Ground state of 6 logarithmic charges on the interval (−2, 3) beside 3 fixed charges

6 classical unit charges move on the interval (−2, 3), with the pair energy −ln|x − x′|. Each also has the energy U(x) = −5 ln|x + 2| − 5 ln|x| − 2 ln|x − 3|, from a charge 5 fixed at −2, a charge 5 fixed at 0 and a charge 2 fixed at 3. Find the lowest energy E₀, and how many charges lie on each side of 0.

Bounds, including the cost of any other n, are rounded outwards (lower ones down, upper ones up). Gaps come from the printed bounds.

With the order fixed, and the number n of charges left of 0, every term is convex, so the energy lies above its tangent plane and a stationary point is that sector's minimum. Following Stieltjes, let y = Π(x − x_i). The force on x_i from the other mobile charges is y″/(2y′), and must equal U′ = −5/(x + 2) − 5/x − 2/(x − 3). So (x³ − x² − 6x)y″ + (24x² − 32x − 60)y′ vanishes at all 6 zeros of y, and is a multiple of y. The leading power fixes the factor as 174x + λ, with λ still free.

Moving 174xy to the left leaves a tridiagonal eigenvalue problem for λ:
1 ↦ −174x
x ↦ −150x² − 32x − 60
x² ↦ −124x³ − 66x² − 132x
x³ ↦ −96x⁴ − 102x³ − 216x²
x⁴ ↦ −66x⁵ − 140x⁴ − 312x³
x⁵ ↦ −34x⁶ − 180x⁵ − 420x⁴
x⁶ ↦ −222x⁶ − 540x⁵
The leading minors of λ minus this matrix, by the three-term recursion, are
λ
λ² + 32λ − 10440
λ³ + 98λ² − 28128λ − 689040
λ⁴ + 200λ³ − 44916λ² − 4415184λ + 209342880
λ⁵ + 340λ⁴ − 46868λ³ − 13638720λ² + 433706976λ + 49946129280
λ⁶ + 520λ⁵ − 13388λ⁴ − 27618960λ³ − 776191104λ² + 250402285440λ + 3187318636800
λ⁷ + 742λ⁶ + 83692λ⁵ − 36833496λ⁴ − 6047103744λ³ + 328494759552λ² + 50813765925120λ − 209426196211200

The last has 7 real roots. Each gives a y with a different n, as isolating its zeros in interval arithmetic shows, so every sector is covered. Σx and E use the unrounded zeros.
λ | Σx | zeros | n | E, at least
−431.657 | −6.166 | −1.624, −1.396, −1.156, −0.909, −0.662, −0.419 | 6 | 0.3350
−313.324 | −2.686 | −1.578, −1.323, −1.055, −0.78, −0.501, 2.552 | 5 | −19.2411
−201.774 | 0.595 | −1.522, −1.232, −0.928, −0.609, 2.21, 2.676 | 4 | −34.1265
−96.343 | 3.696 | −1.45, −1.113, −0.75, 1.884, 2.386, 2.739 | 3 | −44.7015
4.025 | 6.648 | −1.352, −0.938, 1.58, 2.092, 2.487, 2.779 | 2 | −51.1982
100.877 | 9.496 | −1.194, 1.305, 1.805, 2.219, 2.554, 2.807 | 1 | −53.720607
196.197 | 12.3 | 1.067, 1.538, 1.952, 2.31, 2.605, 2.829 | 0 | −52.2011
Each sector attains its E, so −53.720607 ≤ E₀ ≤ −53.720606, with n = 1. Any other n costs at least 1.5 more. For n = 1, y ≈ x⁶ − 9.496x⁵ + 32.23x⁴ − 39.33x³ − 16.76x² + 75.27x − 44.77.

Cluster bounds, for comparison. Averaging over all subsets of m charges, E is 30/(m(m − 1)) times the mean energy of a subset in the weaker field tU, with t = (m − 1)/5. The same equation gives a subset's minimum. The last column is the gap per pair, relative to the unit coupling.
m | t | best positions | minimum | factor | lower bound | gap
2 | 1/5 | 1.393, 2.703 | −4.06990 | 15 | −61.049 | 49%
3 | 2/5 | −1.187, 1.868, 2.696 | −11.53782 | 5 | −57.690 | 26%
4 | 3/5 | −1.191, 1.572, 2.274, 2.755 | −22.39414 | 5/2 | −55.986 | 15%
5 | 4/5 | −1.193, 1.409, 1.994, 2.454, 2.787 | −36.46911 | 3/2 | −54.704 | 6.6%